Random isotopes in a harmonic triangular lattice: the zero-point energy

Atoms of mass 1 (A) and 3 (B) on an infinite triangular lattice whose B atoms form a kagome net, with A atoms in its hexagons move in two dimensions. A spring along the unit vector d costs ½K(d·(x_i − x_j))², with K = 1 to first neighbours (3 springs per atom). Independently, with probability 2/3, each A atom has its mass multiplied by 9.
Bound the quantum ground-state energy per atom, e, with ħ = 1.

Bounds and ranges, including those in percent, are rounded outwards (lower ends down, upper ends up). Gaps and other percentages come from the printed bounds.

Let ξ = 1 or 1/9 be the factor on an A atom's inverse mass, so that ξ_k = ⟨ξᵏ⟩ = 11/27, 83/243, 731/2187, 6563/19683. With D the force-constant matrix in mass-weighted coordinates, e = ½ tr √D per atom. This is 1.122760 to 1.122969 if every ξ = 1, and 0.848372 to 0.848533 if every ξ = 1/9. It is jointly concave in the ξ's and, as a trace norm, jointly convex in their square roots. By Jensen's inequality, the uniform crystal with ξ = 11/27 gives e ≤ 0.97190, and that with ξ = 25/81 = ⟨√ξ⟩² gives e ≥ 0.93780. With Φ the force constants, D has the spectrum of D′ = √Φ M⁻¹ √Φ, which is linear in the ξ's. Raising one ξ lowers D′^(−1/2), and with it the slope of e in any other, so e is also concave in the probability. Two pure domains thus give e ≥ 1/3 × 1.122760 + 2/3 × 0.848372 ≥ 0.93983.

At most μ₀ = 2 modes per atom can have ω > 0. The moments μ_k = tr Dᵏ per atom are sums over closed walks on the atoms. Staying has the matrix weight Σ K ddᵀ/m, and stepping along a spring −K ddᵀ/m. Using one A atom j times brings a factor ξ_j:
μ₁ = 3/2 + (3/2)ξ₁ = 19/9
μ₂ = 11/6 + ξ₁ + (9/2)ξ₂ = 34/9
μ₃ = 181/72 + (13/8)ξ₁ + (9/2)ξ₂ + (27/2)ξ₃ = 2989/324
μ₄ = 100/27 + (47/18)ξ₁ + (15/2)ξ₂ + (1/3)ξ₁² + 18ξ₃ + (81/2)ξ₄ = 117683/4374

Now 2e sums ω over the modes, and μ_k sums ω²ᵏ. By Hölder's inequality, e ≤ ½√(μ₀μ₁) ≤ 1.0275 and e ≥ ½√(μ₁³/μ₂) ≥ 0.7890. Polynomials that are nonnegative for ω ≥ 0 and have no odd power beyond ω, summed over the modes, do better:
(ω − 1)²(ω − 1.5)²(ω² + 5ω + 7.75) = ω⁶ − 8ω⁴ + 36.4375ω² − 46.875ω + 17.4375 ≥ 0, so 93.75e ≤ 17.4375μ₀ + 36.4375μ₁ − 8μ₂ + μ₃, or e ≤ 0.9686.
ω(ω − 1)²(ω − 2)²(11ω³ + 66ω² + 139ω + 108) = 11ω⁸ − 114ω⁶ + 411ω⁴ − 740ω² + 432ω ≥ 0, so 864e ≥ 740μ₁ − 411μ₂ + 114μ₃ − 11μ₄, or e ≥ 0.8857.

Such polynomials with n double roots need the moments up to μ_2n, and the best roots are Gauss nodes. The moments are exact, from an expansion in the fluctuations of ξ with the listed number of terms.
n | μ_2n/μ_(2n−1) | terms | e ≥ | e ≤ | gap/upper bound | seconds from n − 1 to n
2 | 2.92 | 792 | 0.893 | 0.963 | 7.3% | 0.005
3 | 3.33 | 2592 | 0.9224 | 0.9465 | 2.5% | 0.009
4 | 3.43 | 7650 | 0.9295 | 0.9432 | 1.5% | 0.02
5 | 3.46 | 21234 | 0.9343 | 0.9420 | 0.82% | 0.06
6 | 3.48 | 56094 | 0.9366 | 0.9411 | 0.48% | 0.2
8 | 3.49 | 374442 | 0.93845 | 0.94055 | 0.22% | 2
10 | 3.51 | 2377956 | 0.93911 | 0.94033 | 0.13% | 11
The moments haven't caught up with the lower bound from uniform crystals, and 0.93983 ≤ e ≤ 0.94033.

The random mixture lies at most 0.053% above two pure domains. At other probabilities, with n = 9 or the domains for the lower bound:
probability | μ₁ | μ₂ | e ≥ | e ≤ | excess over domains
0.1 | 43/15 | 6.8 | 1.09532 (domains) | 1.09580 | at most 0.044%
0.25 | 8/3 | 6 | 1.05416 (domains) | 1.05469 | at most 0.050%
0.5 | 7/3 | 14/3 | 0.98556 (domains) | 0.98614 | at most 0.059%
0.75 | 2 | 10/3 | 0.91696 (domains) | 0.91753 | at most 0.062%
0.9 | 1.8 | 38/15 | 0.87581 (domains) | 0.87635 | at most 0.062%